A one-dimensional mixture of two Bose gases and one Fermi gas with contact repulsion

Spinless particles fill an infinite line, with ħ = 1, total density 1 and pair potentials λc δ(x − x′). We bound the ground-state energy per particle, E, at λ = 0.05, 0.1, 0.5 and 10.

Species | Density | Mass | c with A | c with B | c with C
A (boson) | 0.2 | 1 | 6 | 3 | 1
B (boson) | 0.2 | 4 | 3 | 4 | 1
C (fermion) | 0.6 | 1 | 1 | 1 | –

Bounds on E and e(γ) are rounded outwards (lower ones down, upper ones up). Gaps come from the printed numbers.

A Lieb–Liniger gas of density n, inverse mass μ and coupling g has the energy density μn³e(γ)/2, with γ = g/(μn). Here e rises from γ at weak coupling to π²/3, and is enclosed from its integral equation, at the unrounded γ. The lowest state of any symmetry is bosonic, so this is a lower bound for any set of species that share μ and g. Split H into such pieces, where the μ's of those that hold a species add to at most its 1/mass, and the g's of those that hold a pair to at most its λc. The pieces' energies add to a lower bound. Like fermions never meet, so their coupling counts as ∞.

λ | Piece | n | μ | g | γ | e(γ) ≥ | Energy
0.05 | ABC | 1 | 0.013 | 0.05 | 3.85 | 1.5522 | 0.01009
0.05 | AB | 0.4 | 0.205 | 0.1 | 1.22 | 0.74215 | 0.00487
0.05 | A | 0.2 | 0.782 | 0.15 | 0.959 | 0.61895 | 0.00194
0.05 | B | 0.2 | 0.032 | 0.05 | 7.81 | 2.1281 | 0.00027
0.05 | C | 0.6 | 0.987 | ∞ | ∞ | 3.2898 | 0.35068
So E ≥ 0.3678.
0.1 | ABC | 1 | 0.027 | 0.1 | 3.70 | 1.5213 | 0.02054
0.1 | AB | 0.4 | 0.216 | 0.2 | 2.31 | 1.1546 | 0.00798
0.1 | A | 0.2 | 0.757 | 0.3 | 1.98 | 1.0438 | 0.00316
0.1 | B | 0.2 | 0.007 | 0.1 | 71.4 | 3.1132 | 0.00009
0.1 | C | 0.6 | 0.973 | ∞ | ∞ | 3.2898 | 0.34571
So E ≥ 0.3774.
0.5 | ABC | 1 | 0.11 | 0.5 | 4.55 | 1.6899 | 0.09294
0.5 | AB | 0.4 | 0.14 | 1 | 17.9 | 2.6674 | 0.01195
0.5 | A | 0.2 | 0.75 | 1.5 | 10.0 | 2.3107 | 0.00693
0.5 | C | 0.6 | 0.89 | ∞ | ∞ | 3.2898 | 0.31622
So E ≥ 0.428. Unused coupling: BB 0.5.
10 | ABC | 1 | 0.25 | 3.7 | 14.8 | 2.564 | 0.321
10 | AC | 0.8 | 0.75 | 6.3 | 10.5 | 2.344 | 0.450
So E ≥ 0.77. Unused coupling: AA 50, AB 26.3, BB 36.3, BC 6.3.

From above, a group of species shares one Lieb–Liniger wavefunction, with μ averaged over its particles and g over its pairs. Groups that overlap are independent, and add the mean field λc n n′ for each two of their species. Separate domains divide the line; n is then the density inside one, and its energy is weighted by its share.

λ | Group | Domain (share) | n | μ | g | γ | e(γ) ≤ | Energy
0.05 | AB | 1 (1) | 0.4 | 0.625 | 0.2 | 0.800 | 0.5372 | 0.01074
0.05 | C | 1 (1) | 0.6 | 1 | ∞ | ∞ | 3.290 | 0.35532
Mean field adds 0.01200, so E ≤ 0.3781.
0.1 | AB | 1 (1) | 0.4 | 0.625 | 0.4 | 1.60 | 0.9024 | 0.01805
0.1 | C | 1 (1) | 0.6 | 1 | ∞ | ∞ | 3.290 | 0.35532
Mean field adds 0.02400, so E ≤ 0.3974.
0.5 | AB | 1 (1) | 0.4 | 0.625 | 2 | 8.00 | 2.147 | 0.0429
0.5 | C | 1 (1) | 0.6 | 1 | ∞ | ∞ | 3.290 | 0.3553
Mean field adds 0.1200, so E ≤ 0.519.
10 | A | 1 (0.21) | 20/21 | 1 | 60 | 63.0 | 3.091 | 0.280
10 | B | 2 (0.14) | 10/7 | 0.25 | 40 | 112 | 3.176 | 0.162
10 | C | 3 (0.65) | 12/13 | 1 | ∞ | ∞ | 3.290 | 0.841
So E ≤ 1.29.

Method | λ = 0.05 | λ = 0.1 | λ = 0.5 | λ = 10
E ≥, pieces of one species (0.03 s per λ) | 0.3603 | 0.3628 | 0.368 | 0.37
E ≥, pieces of up to two species (0.06 s) | 0.3665 | 0.3742 | 0.407 | 0.70
E ≥, pieces of up to three species (0.07 s) | 0.3678 | 0.3774 | 0.428 | 0.77
E ≤, all independent | 0.3784 | 0.3989 | 0.549 | 3.98
E ≤, one group | 1.3982 | 1.3982 | 1.399 | 1.40
E ≤, all apart | 0.5978 | 0.6920 | 0.988 | 1.29
E ≤, best grouping | 0.3781 | 0.3974 | 0.519 | 1.29
best gap/upper bound | 2.7% | 5.0% | 18% | 40%